How strongly can electrons and light ions of charge 2 bind?

Electrons of charge −1 and principal masses 1, 1 and 5 neutralize ions of charge 2 and principal masses 1, 1 and 10, in three dimensions, with Coulomb forces, in Hartree units. Both are fermions, whose numbers of flavours (spins and valleys, electrons first) are (2, 1), (6, 4), (12, 1), (12, 2) or (12, 8). We bound e, the least energy per ion over all numbers of particles.

The ratios of lower to upper bounds come from the printed numbers, and are rounded up.

Freeze one species, and let the other, with ν flavours and density ρ, move among them. By the Lieb–Thirring inequality its kinetic energy is at least K∫ρ^(5/3), with K = 0.3(6π²/(1.456ν))^(2/3)/m, where the geometric mean mass m is 1.71 for electrons and 2.155 for ions. Each step is rounded to the safe side.

Baxter's inequality bounds the whole Coulomb energy by −pΣ1/Dᵢ, Dᵢ being a moving particle's distance to the nearest frozen one, and p = 5 for electrons or 8 for ions. Add and subtract μ for each moving particle. Minimizing over ρ, the well (p/r − μ)₊ around each frozen particle costs at most w/√μ, with w = (π²/2)(0.6/K)^(3/2)p³. So e ≥ −2μ − w/√μ for electrons, and −μ − 2w/√μ for ions.

Flavours | (2, 1) | (6, 4) | (12, 1) | (12, 2) | (12, 8)
electrons move: K | 1.307 | 0.6283 | 0.3958 | 0.3958 | 0.3958
w | 191.9 | 575.7 | 1152 | 1152 | 1152
best μ | 13.2 | 27.5 | 43.6 | 43.6 | 43.6
e ≥ | −79.3 | −165 | −262 | −262 | −262
ions move: K | 1.646 | 0.6533 | 1.646 | 1.037 | 0.4115
w | 556.1 | 2224 | 556.1 | 1112 | 4449
best μ | 67.6 | 170 | 67.6 | 107 | 271
e ≥ | −203 | −512 | −203 | −323 | −812

Thomas–Fermi theory keeps the screening. By Teller's theorem its molecules lie above their separate atoms. For an atom of charge z, any screened potential zχ(br)/r with χ(0) = 1 gives E ≥ −1.6π(0.6/K)^(3/2)z^(5/2)I/√b − z²bJ/2, with I = ∫χ^(5/2)dy/√y and J = ∫χ′²dy. The best b turns that into −cz^(7/3)/K.

χ(y) | I, a Beta function | J | c ≤
(1 − y)⁶, cut at 1 | B(1/2, 16) = 0.4466 | 36/11 | 2.291
(1 − y)⁸, cut at 1 | B(1/2, 21) = 0.3891 | 64/15 | 2.283
(1 + y)^(−3/2) | B(1/2, 13/4) = 1.022 | 9/16 | 2.212
(1 + y)^(−6) | B(1/2, 29/2) = 0.4695 | 36/13 | 2.241

By the Lieb–Oxford inequality, exchange and correlation gain at most 1.64∫ρ^(4/3). A share x of the kinetic energy caps that at 1.64²/(4xK) for each moving particle (all for unit charge; moving ions have z = 1/2, and 16 times the energy). So e ≥ −a/(1 − x) − s/x, which at best is −(√a + √s)², with the atoms' a = 11.15/K and s = 1.3448/K for electrons, and 14.05/K and 10.7584/K for ions. Finally, split H = (T₁ + θV) + (T₂ + (1 − θ)V) to use both kinetic energies. Bounds −A and −B go with the coupling's square, so e ≥ −θ²A − (1 − θ)²B, or −AB/(A + B) at best.

Flavours | (2, 1) | (6, 4) | (12, 1) | (12, 2) | (12, 8)
electrons move: a | 8.531 | 17.75 | 28.18 | 28.18 | 28.18
s | 1.029 | 2.141 | 3.398 | 3.398 | 3.398
e ≥ | −15.5 | −32.3 | −51.2 | −51.2 | −51.2
ions move: a | 8.536 | 21.51 | 8.536 | 13.55 | 34.15
s | 6.537 | 16.47 | 6.537 | 10.38 | 26.15
e ≥ | −30.1 | −75.7 | −30.1 | −47.7 | −121
electrons' θ, by Teller | 0.66 | 0.70 | 0.37 | 0.48 | 0.70
e ≥, both, by Baxter | −57.1 | −125 | −115 | −145 | −199
e ≥, both, by Teller | −10.3 | −22.7 | −19.0 | −24.7 | −36.0

From above, distant atoms with two electrons in one spherical 1s orbital and the direction-averaged reduced mass 30/43 give e ≤ −1.986. Fermi seas at ion density n give tn^(2/3) − un^(1/3), or −u²/(4t) at best.

Flavours | (2, 1) | (6, 4) | (12, 1) | (12, 2) | (12, 8)
t, kinetic | 7.447 | 3.403 | 3.731 | 2.948 | 2.144
u, exchange | 5.100 | 3.324 | 4.308 | 3.619 | 2.638
e ≤, seas | −0.873 | −0.811 | −1.24 | −1.11 | −0.811
best lower/best upper | 5.19 | 11.5 | 9.57 | 12.5 | 18.2

So the matter is stable, and its binding is known to within a factor that runs from 5.19 to 18.2.